Li²⁺ in a spherical cavity with a harmonic potential: Temple and Lehmann bounds

In atomic units, H = −½∇² − 3/r + 512r² acts in the 3D continuum region r < 0.25, with ψ = 0 at r = 0.25. Enclose E, the lowest level with ℓ = 0. Levels are counted within that sector.

Bounds, including intermediate ones, are rounded outwards (lower ones down, upper ones up). Gaps and percentages come from the printed numbers.

If E < ρ ≤ E₂, the second level, then (H − E)(H − ρ) ≥ 0. That gives Temple's E ≥ ⟨H⟩ − variance/(ρ − ⟨H⟩) whenever ⟨H⟩ < ρ. The term 512r² is at least 0. Removing the wall at r = 0.25 lowers every level, to the Coulomb level n = 2, so E₂ ≥ −3²/(2·2²) = −1.125. A share 0.12 of the kinetic energy holds −3/r above its level n = 1, −4.5/0.12. The other 0.88 sees the empty cavity, whose second level exceeds 315.8, so E₂ ≥ 0.88·315.8 − 4.5/0.12 ≥ 240.4. The tangent 3/r ≤ (3/32)/r² + 24 turns the empty cavity's Bessel order 1/2 into 1/4. That function's second positive zero exceeds 5.906, so E₂ ≥ 5.906²/0.125 − 24 ≥ 255.0. Take ρ = 255.

Put r = 0.25x and write the radial function as f(x). On 0 < x < 1,
  Hf = [−8x f″ − 16f′ − (12 − 32x³)f]/x.
The measure is x² dx, and f needs f(1) = 0. The first three basis functions are
  f₁ = 1 − x,  Hf₁ = 4/x + 12 + 32x² − 32x³
  f₂ = x − x²,  Hf₂ = −16/x + 36 + 12x + 32x³ − 32x⁴
  f₃ = x² − x³,  Hf₃ = −48 + 84x + 12x² + 32x⁴ − 32x⁵
i, j | ⟨fᵢ, fⱼ⟩ | ⟨fᵢ, Hfⱼ⟩ | ⟨Hfᵢ, Hfⱼ⟩
1, 1 | 1/30 | 69/35 | 48656/315
1, 2 | 1/60 | 118/105 | 46052/315
2, 2 | 1/105 | 313/315 | 919288/3465
1, 3 | 1/105 | 229/315 | 514312/3465
2, 3 | 1/168 | 244/315 | 309572/1155
3, 3 | 1/252 | 941/1386 | 957680/3003

Alone, f₁ has ⟨H⟩ = 414/7 ≈ 59.14 and variance 1136. Subtracting 1136/195.9 ≈ 5.80 gives E ≥ 53.34.
The 2×2 secular equation 21ε² − 7640ε + 368304 = 0 has roots 57.201 and 306.61 (rounded up), so E ≤ 57.201. Lehmann's vector, which maximizes the Temple bound, is near
  f = 3f₁ − f₂ = 3 − 4x + x²,
  Hf = 28/x − 12x + 96x² − 128x³ + 32x⁴,
with ⟨H⟩ = 1889/33 ≈ 57.242 and variance 437.9. Subtracting 437.9/197.8 ≈ 2.214 gives E ≥ 55.02.
The 3×3 secular equation ε³ − 1137.030ε² + 297307.2ε − 1.341298e7 ≈ 0 has roots 56.862, 303.86 and 776.32 (rounded up), so E ≤ 56.862. Lehmann's vector is near
  f = 10f₁ + 2f₂ − 5f₃ = 10 − 8x − 7x² + 5x³,
  Hf = 8/x + 432 − 396x + 260x² − 256x³ − 224x⁴ + 160x⁵,
with ⟨H⟩ = 2423458/42493 ≈ 57.0319 and variance 49.69. Subtracting 49.69/198.0 ≈ 0.2510 gives E ≥ 56.780.

More polynomials close the gap, which is given relative to Δ = E₂ − E ≈ 232:
functions | Ritz upper | Temple with Ritz's vector | Lehmann lower | gap/Δ | seconds
1 | 59.2 | 53.3 | 53.3 | 0.025 | 0.001
2 | 57.3 | 55.0 | 55.0 | 0.0099 | 0.002
3 | 56.862 | 56.573 | 56.782 | 3.4e-4 | 0.003
4 | 56.8402 | 56.8311 | 56.8357 | 1.9e-5 | 0.005
6 | 56.8398093 | 56.8398051 | 56.8398075 | 7.8e-9 | 0.007

The lower bound that each floor gives, with three functions (the last is min Hψ/ψ for a polynomial with one node):
floor | ρ | Lehmann
free atom | −1.125 | no bound
shared kinetic energy | 240.4 | 56.7617
inverse-square tangent | 255 | 56.7829
local energy | 288 | 56.8287
At ρ = 255, raising the lower bound from 56.782 to 56.8398075 closes 72% of the 3-function gap.

The sector's lowest level of H + gr² is concave in g, with slope ⟨r²⟩. Local-energy bounds put it above 58.410 at g = 100, above 55.258 at g = −100 and below 56.840 at g = 0. The two chords give 0.01570 ≤ ⟨r²⟩ ≤ 0.01582.